Two unequal rooms joined by two doors

The hard box 0 < x < 14, 0 < y < 8 has a thin hard wall at x = 10, open for 0 < y < 1 and 4 < y < 7. Bound the lowest levels of the continuum −∇².

Bounds, including those on the lowest level's shift, are rounded outwards (lower ones down, upper ones up). Gaps, percentages and the shift come from the printed numbers.

Without the wall, the first levels are 65π²/3136 = 0.2046 and 113π²/3136 = 0.3556. With the doors shut, the first is 41π²/1600 = 0.2529086. At energy E, the mode sin qy with q = mπ/8 has κ = √(q² − E), and with unit value at the wall and zero at both ends, its slope drops there by D = κ(coth 10κ + coth 4κ).

Weinstein's method lowers the levels by relaxing ψ = 0 on the wall to the single condition ∫gψ dy = 0. Take g = 1 on (1, 1.25), 3 on (1.25, 3.75), 12 on (3.75, 4), 7 on (7, 7.25) and 1 on (7.25, 8), so that G = ∫g sin qy dy = [cos(q) + 2 cos(5q/4) + 9 cos(15q/4) − 12 cos(4q) + 7 cos(7q) − 6 cos(29q/4) − cos(8q)]/q. At E = 0.245:

m | κ | D | G | G²/D ≤
1 | 0.30131i | −2.217 | 9.790 | −43.23
2 | 0.6098 | 1.229 | 5.032 | 20.61
3 | 1.0691 | 2.139 | 0.080 | 0.01
4 | 1.491 | 2.982 | −4.932 | 8.16
5 | 1.900 | 3.800 | 3.352 | 2.96
6 | 2.3036 | 4.607 | −1.244 | 0.34
7 | 2.704 | 5.408 | −1.422 | 0.38
8 | 3.1024 | 6.205 | −3.758 | 2.28
9 | 3.4995 | 6.999 | 2.158 | 0.67
10 | 3.8957 | 7.791 | 1.685 | 0.37

The later terms add at most 5.65, for a total of at most −1.8. A negative total means that the constraint removes the one level below E, so λ₁ ≥ 0.245. From above, let ψ solve −∇²ψ = Eψ in each room. Across the doors it is piecewise linear, with 0 at the ends and 0 at 0.5, 5 at 4.5, 6 at 5.5 and 4 at 6.5. Its transform is F = [−10 sin(4q) + 9 sin(9q/2) + 3 sin(11q/2) + 6 sin(13q/2) − 8 sin(7q)]/q². At E = 0.247:

m | κ | D | F | F²D ≤
1 | 0.30461i | −3.068 | 10.333 | −327.5
2 | 0.6082 | 1.226 | −9.893 | 120.0
3 | 1.0681 | 2.137 | 1.150 | 2.9
4 | 1.490 | 2.980 | 4.962 | 73.4
5 | 1.8996 | 3.799 | −3.674 | 51.3
6 | 2.303 | 4.606 | 0.142 | 0.1
7 | 2.7036 | 5.407 | 0.246 | 0.4
8 | 3.102 | 6.204 | 1.216 | 9.2
9 | 3.499 | 6.998 | −0.962 | 6.5
10 | 3.8954 | 7.791 | −0.683 | 3.7

The later terms add at most 34.4, for a total of at most −25.6. This has the sign of ∫|∇ψ|² − Eψ², so λ₁ ≤ 0.247. With several functions of each kind the sums become matrices, whose negative eigenvalues count the levels. The first row below starts afresh, with a constant g on each piece of wall and a single hat function in each door, and later rows subdivide these, most finely near the wall's tips.

functions g, ψ | λ₁ | λ₂ | λ₃ | λ₄ | λ₁'s gap/shift | time
2, 2 | 0.2424 to 0.2480 | 0.471 to 0.519 | 0.628 to 0.675 | 0.7185 to 0.7219 | 80% | 0.2 s
9, 7 | 0.24557 to 0.24623 | 0.4994 to 0.5050 | 0.6512 to 0.6571 | 0.7191 to 0.7197 | 9.4% | 0.1 s
18, 16 | 0.24580 to 0.24597 | 0.5013 to 0.5028 | 0.6532 to 0.6547 | 0.7193 to 0.7195 | 2.4% | 0.2 s
37, 35 | 0.245872 to 0.245887 | 0.5019 to 0.5021 | 0.6538 to 0.6540 | 0.7193 to 0.7195 | 0.21% | 0.4 s

The shift of λ₁ from the shut room is 0.007021 to 0.007037, and the table divides by the first. That is 15% of what removing the wall would give, with 50% of it open.